Driven two-mode Jaynes–Cummings model with a Stark term: fourth level of a sector

A doublet (σz = ±1, σ₊ = σ₋† = |↑⟩⟨↓|) couples to untruncated oscillators a and b. In units of a's quantum,
H = a†a + b†b + 0.25σz − 0.25σz a†a + 0.6(abσ₊ + a†b†σ₋) + 0.25(σ₊ + σ₋).
Enclose the fourth-lowest eigenvalue E among the states that H connects to |0,0,↓⟩ (no quanta in a, none in b).

Bounds are rounded outwards (lower ones down, upper ones up). Gaps come from the printed numbers.

abσ₊ annihilates |0,0,↓⟩, and σ₊ and a†b†σ₋ alternately generate |0,0,↓⟩, |0,0,↑⟩, |1,1,↓⟩, |1,1,↑⟩, |2,2,↓⟩, …. In this chain d(n) = ⟨n|H|n⟩ and β(n) = ⟨n−1|H|n⟩², counting sites from 0.
|j,j,↓⟩: d(2j) = j + j − 0.25 + 0.25j = 2.25j − 0.25, β(2j) = 0.36j².
|j,j,↑⟩: d(2j+1) = j + j + 0.25 − 0.25j = 1.75j + 0.25, β(2j+1) = 0.0625.
Thus d = −0.25, 0.25, 2, 2, 4.25, 3.75, 6.5, 5.5, … and β = 0, 0.0625, 0.36, 0.0625, 1.44, 0.0625, 3.24, 0.0625, ….

For any weight q > 0, a link can lower the energy by at most qψ(n)² + (β/q)ψ(n−1)², by a completed square. So H ≥ diag R, with R(n) = d(n) − q(n) − β(n+1)/q(n+1) and q(0) = 0. For the tail, q(2j) = 1.25j and q(2j+1) = 0.625 give
R(2j) = 2.25j − 0.25 − 1.25j − 0.1 = j − 0.35,
R(2j+1) = 1.75j + 0.25 − 0.625 − 0.288(j+1) = 1.462j − 0.663.
Beyond site 6, R(n) ≥ R(8) = 3.65 ≥ x = 2.244, so there the pivots of H − x, eliminated inwards by p(n) = d(n) − x − β(n+1)/p(n+1), are at least q(n). From q(7) = 0.625, rounding down:
p(6): 4.256 − 0.0625/0.625 → 4.156
p(5): 1.506 − 3.24/4.156 → 0.726
p(4): 2.006 − 0.0625/0.726 → 1.919
p(3): −0.244 − 1.44/1.919 → −0.995
p(2): −0.244 + 0.0625/0.995 → −0.182
p(1): −1.994 + 0.36/0.182 → −0.016
p(0): −2.494 + 0.0625/0.016 → 1.412
With three negative pivots, Sylvester's law of inertia allows at most three levels below x, so E ≥ 2.244.

Cutting the chain after site 6 can only raise each level (Ritz). At x = 2.246, rounding up:
p(6): 4.254 → 4.254
p(5): 1.504 − 3.24/4.254 → 0.743
p(4): 2.004 − 0.0625/0.743 → 1.92
p(3): −0.246 − 1.44/1.92 → −0.996
p(2): −0.246 + 0.0625/0.996 → −0.183
p(1): −1.996 + 0.36/0.183 → −0.028
p(0): −2.496 + 0.0625/0.028 → −0.263
Four are negative, so E < 2.246.

Likewise, with more digits and enough sites to converge, for levels 1 to 5:
level | uncoupled | lower | upper
1 | −0.25 | −0.3809 | −0.3808
2 | 0.25 | 0.1888 | 0.1889
3 | 2 | 1.4159 | 1.4160
4 | 2 | 2.2454 | 2.2455
5 | 3.75 | 2.8375 | 2.8376
Levels 1 and 2 stay at least 0.569 apart.

Levels 3 to 5 have the mean spacing D ≈ 0.711. Each row is a separate certificate, whose pivots keep more digits than the worked ones.
last site kept | lower (pivots) | upper (chain cut there) | gap/D | time
3 | 1.65 (tail) | 2.36 | 1.0 | 2 ms
4 | 2.2451 | 2.2473 | 0.0031 | 3 ms
5 | 2.2452 | 2.2464 | 0.0017 | 3 ms
6 | 2.245447 | 2.245493 | 6.5e-5 | 2 ms
7 | 2.2454794 | 2.2454840 | 6.5e-6 | 2 ms
8 | 2.245480837 | 2.245480905 | 9.6e-8 | 2 ms
(tail): set by the least R further out.

The uncertified eigenvector's largest weights are 84.4% on |1,1,↓⟩, 7.8% on |0,0,↑⟩ and 5.3% on |1,1,↑⟩, with ⟨a†a⟩ ≈ 0.945, ⟨b†b⟩ ≈ 0.945 and ⟨σz⟩ ≈ −0.732.